Lowest energy at 6 flux quanta per cell in a rectangular lattice with plane group p2gg

A spinless charge in the infinite plane has H = (−i∇ − A)² + V, with

V = −0.2 C₁ − 0.1 C₂ − 0.1 C₃
C₁ = cos x cos y
C₂ = cos 2y
C₃ = sin x sin 2y

The coordinates are the phases bᵢ·r of the cell's reciprocal basis, so ∇² = ∂x² + 0.5∂y², with energies in units of ħ²b₁²/2m. Reciprocal vectors G = (h, j) have integer entries, and |G|² = h² + 0.5j². Lengths are in units of 1/b₁. The field B = curl A is uniform, and B times the cell's area is 2π × 6. Bound the bottom E₀ of the spectrum.

Bounds are rounded outwards (lower ones down, upper ones up) unless marked ≈, and the factors exp(−X/2) and √(1 − exp(−X)) below are rounded up. Percentages come from the printed numbers.

The cell's area is 4π²/√0.5, so B ≈ 0.6752372, and without V the Landau levels are (2n + 1)B. Term by term V ≥ −(0.2×1 + 0.1×1 + 0.1×1) = −0.4, and subdividing the cell proves V ≥ v = −0.301. Hence E₀ ≥ B + v ≥ 0.374. By the diamagnetic inequality, E₀ is also at least its value with no field, which plane waves put above −0.011. To mix the two, let K = (−i∇ − A)² ≥ B and write H = 0.9K + (0.1K + V). The bracket is at least the bottom of −0.1∇² + V, which plane waves put above −0.108. So E₀ ≥ 0.9B − 0.108 ≥ 0.499, better than either.

Let P project on the lowest Landau level. It turns a wave exp(iG·r) into exp(−X/2) times a unitary, with X = |G|²/2B. These are the waves of V and V²:

wave | G² | sum of coefficients' sizes ≤ | X | exp(−X/2) ≤
C₁ | 1.5 | 1 | 1.1107 | 0.574
C₂ | 2 | 1 | 1.481 | 0.477
C₃ | 3 | 1 | 2.22 | 0.330
C₄ = cos 2x | 4 | 1 | 2.96 | 0.228
C₅ = sin 2x sin y | 4.5 | 1 | 3.3322 | 0.189
C₆ = cos x cos 3y | 5.5 | 1 | 4.07 | 0.131
C₇ = cos 2x cos 2y | 6 | 1 | 4.44 | 0.109
C₈ = cos 4y | 8 | 1 | 5.92 | 0.052
C₉ = sin 2x sin 3y | 8.5 | 1 | 6.294 | 0.043
C₁₀ = sin x sin 4y | 9 | 1 | 6.66 | 0.036
C₁₁ = cos 2x cos 4y | 12 | 1 | 8.89 | 0.012

So ‖PVP‖ ≤ 0.2×0.574 + 0.1×0.477 + 0.1×0.33 = 0.1955. Each wave leaks out of the level with amplitude √(1 − exp(−X)), so the squared coupling to higher levels is at most (0.2×0.819 + 0.1×0.879 + 0.1×0.945)² ≤ 0.1199. It's also at most ‖PV²P‖, and
V² = 0.0175 + 0.02 C₁ + 0.01 C₂ + 0.0075 C₄ + 0.01 C₅ + 0.02 C₆ + 0.01 C₇ + 0.0025 C₈ + 0.01 C₉ + 0.01 C₁₀ + 0.0025 C₁₁
makes that at most 0.0175 + 0.02×0.574 + 0.01×0.477 + 0.0075×0.228 + 0.01×0.189 + 0.02×0.131 + 0.01×0.109 + 0.0025×0.052 + 0.01×0.043 + 0.01×0.036 + 0.0025×0.012 ≤ 0.0421. The two blocks of H are at least B − 0.1955 ≥ 0.4797 and 3B + v ≥ 1.7247. The 2×2 matrix with that diagonal and squared coupling 0.0421 gives E₀ ≥ 0.446, which is no improvement. From above, the level's Gaussian state damps each wave by exp(−X). Centred at (0, 0)π, where C₁ ≈ 1.00, C₂ ≈ 1.00 and C₃ ≈ 0, it gives E₀ ≤ 0.587.

The unitaries for (1, 0) and (0, 1) commute up to exp(±2πi × 1/6), so they reduce to 6×6 clock and shift matrices, times phases exp(iθ₁) and exp(iθ₂). Now let P keep N levels. At each θ, Ritz's method gives an upper bound. Any E < (2N + 1)B + v is a lower one if no eigenvalue falls below it on subtracting [PV²P − (PVP)²]/[(2N + 1)B + v − E] (Schur). The best state's energy is stationary in θ, so a grid of half-spacing δ misses it by at most ½Σ|V(G)|(|h| + |j|)²δ² ≈ 1.05δ², an allowance that the lower bounds include.

N | (2N + 1)B + v | E₀ ≥ | E₀ ≤ | width/(B − E₀) | allowance for θ | time
1 | 1.72 | 0.564 | 0.580 | 15% | 9.9×10⁻⁵ | 1.1 s
2 | 3.08 | 0.5693 | 0.5730 | 3.5% | 9.9×10⁻⁵ | 1.0 s
4 | 5.78 | 0.57004 | 0.57019 | 0.14% | 1.1×10⁻⁵ | 3.4 s
8 | 11.18 | 0.570065 | 0.570078 | 0.012% | 1.1×10⁻⁵ | 8.2 s

So 0.570065 ≤ E₀ ≤ 0.570078, and the lattice lowers the energy by between 0.105159 and 0.105173. The lowest level's upper bound alone finds 91% of the proved 0.105159. At other fields:

flux quanta | B | E₀ | B − E₀
0 | 0 | [−0.011, −0.010] | [0.010, 0.011]
3 | 0.3376 | [0.279, 0.280] | [0.057, 0.059]
6 | 0.6752372 | [0.570065, 0.570078] | [0.105159, 0.105173]
12 | 1.3505 | [1.179, 1.180] | [0.170, 0.172]